Hydrogen in a hard sphere with a trigonal field and a magnetic field

In atomic units and without spin, H = ½(p + A)² − 1/r + (x³ − 3xy²), with A = ½(−y, x, 0), in the continuum ball r < 2, with ψ = 0 at its wall. Enclose E, the lowest level with L_z ≡ 1 mod 3 and even parity in z. Levels are counted within that sector.

Bounds are rounded outwards (lower ones and floors down, upper ones up). Gaps come from the printed numbers.

Split off U = (x³ − 3xy²) + 0.125(x² + y²), which is at least −8 in the ball. The rest, including ½L_z, separates, and local energies bound its first levels:
level | orbital (m) | at least | with U = −8
1 | 2p (1) | 2.076 | −5.924
2 | 3d (−2) | 2.327 | −5.673
3 | 4f (1) | 5.842 | −2.158
4 | 5g (−2) | 6.646 | −1.354
5 | 3p (1) | 6.769 | −1.231
6 | 6h (−5) | 7.745 | −0.255
7 | 4d (−2) | 8.314 | 0.314
8 | 5g (4) | 9.646 | 1.646
9 | 6h (1) | 10.745 | 2.745
10 | 7i (−2) | 12.139 | 4.139
11 | 5f (1) | 13.131 | 5.131

Try f = r(2 − r)Y(1, 1), where Y(ℓ, m) are normalized spherical harmonics with Condon–Shortley signs.
  (x³ − 3xy²)Y(1, 1) = r³[−(6√5/35)Y(2, −2) − (4√105/105)Y(4, 4) + (2√15/105)Y(4, −2)], and ⟨r³⟩ = 7/3.
  (x² + y²)Y(1, 1) = r²[(4/5)Y(1, 1) − (2√14/35)Y(3, 1)], and ⟨r²⟩ = 5/3.
With ⟨½p²⟩ = 21/8 and ⟨1/r⟩ = 7/8, E ≤ 2.625 − 0.875 + 0.5 + 1/6 ≤ 2.417, and the variance is 4.750. Temple's bound E ≥ ⟨H⟩ − variance/(ρ − ⟨H⟩) needs a floor ρ under level 2 but above ⟨H⟩, and −5.673 is too low.

To raise it, replace U by sU − 8(1 − s), so that every level rises with s. A floor ρ for one level then stays valid at larger s. There, each negative root of (H − ρ)v = μ(H − ρ)²v in a basis gives a floor ρ + 1/μ for one of the levels below (Lehmann). With 225 polynomials, and each s chosen beforehand from their Ritz values:
s | floor used | new floors, from level 1 | seconds, given the matrices
0.1 | 5.131 for level 11 | −5.134, −4.836, −1.352, −0.540, −0.421, 0.559, 1.146, 2.471, 3.555, 4.953 | 0.01
0.25 | 4.953 for level 10 | −4.007, −3.542, −0.167, 0.673, 0.783, 1.740, 2.445, 3.711, 4.752 | 0.01
0.35 | 4.752 for level 9 | −3.273, −2.674, 0.607, 1.470, 1.584, 2.513, 3.333, 4.541 | 0.01
0.45 | 4.541 for level 8 | −2.549, −1.808, 1.371, 2.256, 2.387, 3.282, 4.230 | 0.02
0.55 | 4.230 for level 7 | −1.832, −0.944, 2.125, 3.029, 3.192, 4.049 | 0.01
0.6 | 4.049 for level 6 | −1.476, −0.514, 2.499, 3.412, 3.595 | 0.01
0.7 | 3.412 for level 4 | −0.768, 0.344, 3.239 | 0.01
1 | 3.239 for level 3 | 1.315, 2.892 | 0.01
With ρ = 2.892 as the floor for level 2, the single function f gives E ≥ 2.4167 − 4.750/0.4753 ≥ −7.6. Four orthogonal functions, each normalized, do better:
function | row of H | row of H² | coefficient
r(2 − r)Y(1, 1) | 2.417, −1.008, −0.365, 0 | 10.59, −7.29, −8.64, −2.04 | 10
r²(2 − r)Y(2, −2) | −1.008, 2.968, 1.888, 1.430 | −7.29, 21.81, 51.97, 22.25 | 15
r²(2 − r)(r − 7/5)Y(2, −2) | −0.365, 1.888, 10.324, 1.165 | −8.64, 51.97, 219.39, 37.21 | −3
r⁵(2 − r)Y(5, −5) | 0, 1.430, 1.165, 10.309 | −2.04, 22.25, 37.21, 223.90 | −1
That mixture has ⟨H⟩ ≈ 526.395/335 ≈ 1.571, ⟨H²⟩ ≈ 1415.32/335 ≈ 4.22 and variance 1.75, so 0.2 ≤ E ≤ 1.6.

Lehmann's lower bound is Temple's for the best mixture. Here it and Ritz's upper bound use polynomials in r, x, y and z that vanish at the wall, and Δ ≈ 1.58 is the distance to level 2.
degree | functions | Lehmann from 2.892 | Ritz | gap/Δ | seconds, given the matrices
2 | 1 | −7.6 | 2.5 | 6.4 | 0.002
3 | 3 | 0.3 | 1.7 | 0.89 | 0.003
4 | 6 | 0.65 | 1.51 | 0.54 | 0.003
5 | 11 | 0.95 | 1.44 | 0.31 | 0.003
6 | 18 | 1.278 | 1.348 | 0.044 | 0.003
8 | 39 | 1.299 | 1.320 | 0.013 | 0.004
10 | 72 | 1.31526 | 1.31575 | 3.1e-4 | 0.005
12 | 120 | 1.315637 | 1.315687 | 3.2e-5 | 0.009
15 | 225 | 1.3156676 | 1.3156712 | 2.3e-6 | 0.03
The first floor, −5.673, is below E itself.

The best function has ⟨x³ − 3xy²⟩ ≈ −1.34 (f has 0) and ⟨x² + y²⟩ ≈ 1.50 (f has 1.33), and its largest weights are 0.5082 on Y(1, 1), 0.4577 on Y(2, −2), 0.0173 on Y(5, −5), 0.0083 on Y(4, 4) and 0.0059 on Y(3, 1) (uncertified).

Scaling the applied fields:
factor | steps in s | level 2's floor before | after | lower | upper
0.1 | 1 | 2.427 | 3.229 | 1.62202 | 1.62203
0.3 | 1 | 0.627 | 2.929 | 1.68312 | 1.68313
0.7 | 6 | −2.973 | 2.856 | 1.59842 | 1.59843
1 | 8 | −5.673 | 2.892 | 1.31566 | 1.31568
At factor 1.3 no bound was found.